Testing the textbook uncertainty estimate for a sextic potential on the line

(a) A particle on the line has H = −d²/dx² + V with V = 4x⁶ − 4x⁴ + x²/4 (ħ²/2m = 1). E₀ is its lowest energy among odd states. The kinetic energy here is at least (9/4)/⟨x²⟩. Let C be the minimum over s > 0 of F = 9/(4s²) + V(s). Prove or refute the claim E₀ ≥ C.
(b) As in (a), with V = 4x⁶ − 9x⁴ + x²/4.

Bounds, including those on C, are rounded outwards (lower ones down, upper ones up). Gaps and percentages come from the rounded numbers as printed.

(a) Writing ψ = xf(|x|) makes f a radial function in 3 dimensions, with ∇²f = f″ + 2f′/x and weight x². Below, x stands for |x|.

Jensen's inequality would settle it if V were convex in x², but −4x⁴ is concave in it. Here F = 4s⁶ − 4s⁴ + s²/4 + 9/(4s²), and
  s²(F − 12/5) = 4s⁸ − 4s⁶ + s⁴/4 − 12s²/5 + 9/4 = (s² − 9/10)²(4s⁴ + 16s²/5 + 69/25) + (1/100)(s² − 6/5)² ≥ 0
while F(11/12) = 1771561/746496 − 14641/5184 + 121/576 + 324/121 < 2.44. So C is at most that, and at least 12/5 = 2.4.

For real W(x), integrating ‖f′ + Wf‖² by parts gives H = A†A + U, with A = d/dx + W and U = V + div W − W², where div W = W′ + 2W/x (it is enough to treat f that vanish near x = 0). As A†A ≥ 0, E₀ ≥ inf U, and a number lies under U if the difference can be written with no negative term. With W = bx³ + a, U = (4 − b²)x⁶ − 4x⁴ − 2abx³ + (5b + 1/4)x² − a² + 2a/x, and inf U is largest near a = 0.781 and b = 1.64. For W = 8x³/5 + 4/5,
  div W = 8x² + 8/(5x) and W² = 64x⁶/25 + 64x³/25 + 16/25
  U = 36x⁶/25 − 4x⁴ − 64x³/25 + 33x²/4 − 16/25 + 8/(5x)
  x(U − 31/8) = 36x⁷/25 − 4x⁵ − 64x⁴/25 + 33x³/4 − 903x/200 + 8/5 = (x − 1/2)²[(x − 7/6)²(36x³/25 + 24x²/5 + 158x/25 + 178/75) + 17x/225 + 781/5400] + (49/40)(x − 11/14)² ≥ 0
so E₀ ≥ 31/8 > 3.87. That exceeds C, so the claim is true here.

Upper bound. The mean energy of any trial state is at least E₀. The state f = e^(−ax²/2) has ⟨xⁿ⁺²⟩/⟨xⁿ⟩ = (n + 3)/(2a), and kinetic energy 3a/2. So ⟨H⟩ = 3a/2 + 105/(2a³) − 15/a² + 3/(8a), which has a minimum near a = 2.70, and a = 3 gives E₀ ≤ 9/2 + 35/18 − 5/3 + 1/8 = 353/72 < 4.91.

A more flexible state does better. Take f = (1 + 2x²)φ with φ = e^(−2x²), so that f′/φ = −8x³. Averaging over the normalized φ², ⟨xⁿ⁺²⟩/⟨xⁿ⟩ = (n + 3)/8, so ⟨x²⟩ = 3/8, ⟨x⁴⟩ = 15/64, ⟨x⁶⟩ = 105/512 and ⟨x¹⁰⟩ = 10395/32768. Then
  norm = ⟨4x⁴ + 4x² + 1⟩ = 15/16 + 3/2 + 1 = 55/16
  kinetic = ⟨64x⁶⟩ = 105/8
  potential = ⟨16x¹⁰ − 11x⁶ − 3x⁴ + x²/4⟩ = 10395/2048 − 1155/512 − 45/64 + 3/32 = 4527/2048
and E₀ ≤ (105/8 + 4527/2048)/(55/16) = 31407/7040 < 4.47.

So 3.87 ≤ E₀ ≤ 4.47, a gap of 13% of the height above the bottom of the well (4.80). Numerically (uncertified) E₀ ≈ 4.370. On the same scale the lower bound misses it by 10%, and the upper bounds 4.91 and 4.47 by 11% and 2.1%. C ≈ 2.401 lies below the numerical E₀ by 41% of that scale.

(b) Jensen's inequality would settle it if V were convex in x², but −9x⁴ is concave in it. Here F = 4s⁶ − 9s⁴ + s²/4 + 9/(4s²), and
  s²(F + 59/12) = 4s⁸ − 9s⁶ + s⁴/4 + 59s²/12 + 9/4 = 4(s⁴ − 9s²/8 − 5/8)² + (3/16)(s² − 17/9)² + 1/54 ≥ 0
while F(5/4) = 15625/1024 − 5625/256 + 25/64 + 36/25 < −4.88. So C is at most that, and at least −59/12 > −4.92.

With W = ax³, U = (4 − a²)x⁶ − 9x⁴ + (5a + 1/4)x², and inf U is largest near a = 0.962. For W = x³,
  div W = 5x² and W² = x⁶
  U = 3x⁶ − 9x⁴ + 21x²/4
  U + 25/9 = 3x⁶ − 9x⁴ + 21x²/4 + 25/9 = (x² − 5/3)²(3x² + 1) + x²/4 ≥ 0
so E₀ ≥ −25/9 > −2.78. That exceeds C, so the claim is true here.

Upper bound. The state f = e^(−ax²/2) has ⟨xⁿ⁺²⟩/⟨xⁿ⟩ = (n + 3)/(2a), and kinetic energy 3a/2. So ⟨H⟩ = 3a/2 + 105/(2a³) − 135/(4a²) + 3/(8a), which has a minimum near a = 2.00, and a = 2 gives E₀ ≤ 3 + 105/16 − 135/16 + 3/16 = 21/16 < 1.32.

A more flexible state does better. Take f = (1 + 4x²)φ with φ = e^(−3x²/2), so that f′/φ = 5x − 12x³. Averaging over the normalized φ², ⟨xⁿ⁺²⟩/⟨xⁿ⟩ = (n + 3)/6, so ⟨x²⟩ = 1/2, ⟨x⁴⟩ = 5/12, ⟨x⁶⟩ = 35/72, ⟨x⁸⟩ = 35/48 and ⟨x¹⁰⟩ = 385/288. Then
  norm = ⟨16x⁴ + 8x² + 1⟩ = 20/3 + 4 + 1 = 35/3
  kinetic = ⟨144x⁶ − 120x⁴ + 25x²⟩ = 70 − 50 + 25/2 = 65/2
  potential = ⟨64x¹⁰ − 112x⁸ − 64x⁶ − 7x⁴ + x²/4⟩ = 770/9 − 245/3 − 280/9 − 35/12 + 1/8 = −2161/72
and E₀ ≤ (65/2 − 2161/72)/(35/3) = 179/840 < 0.22.

So −2.78 ≤ E₀ ≤ 0.22, a gap of 50% of the height above the bottom of the well (6.04). Numerically (uncertified) E₀ ≈ −0.334. On the same scale the lower bound misses it by 40%, and the upper bounds 1.32 and 0.22 by 27% and 9.2%. C ≈ −4.889 lies below the numerical E₀ by 75% of that scale.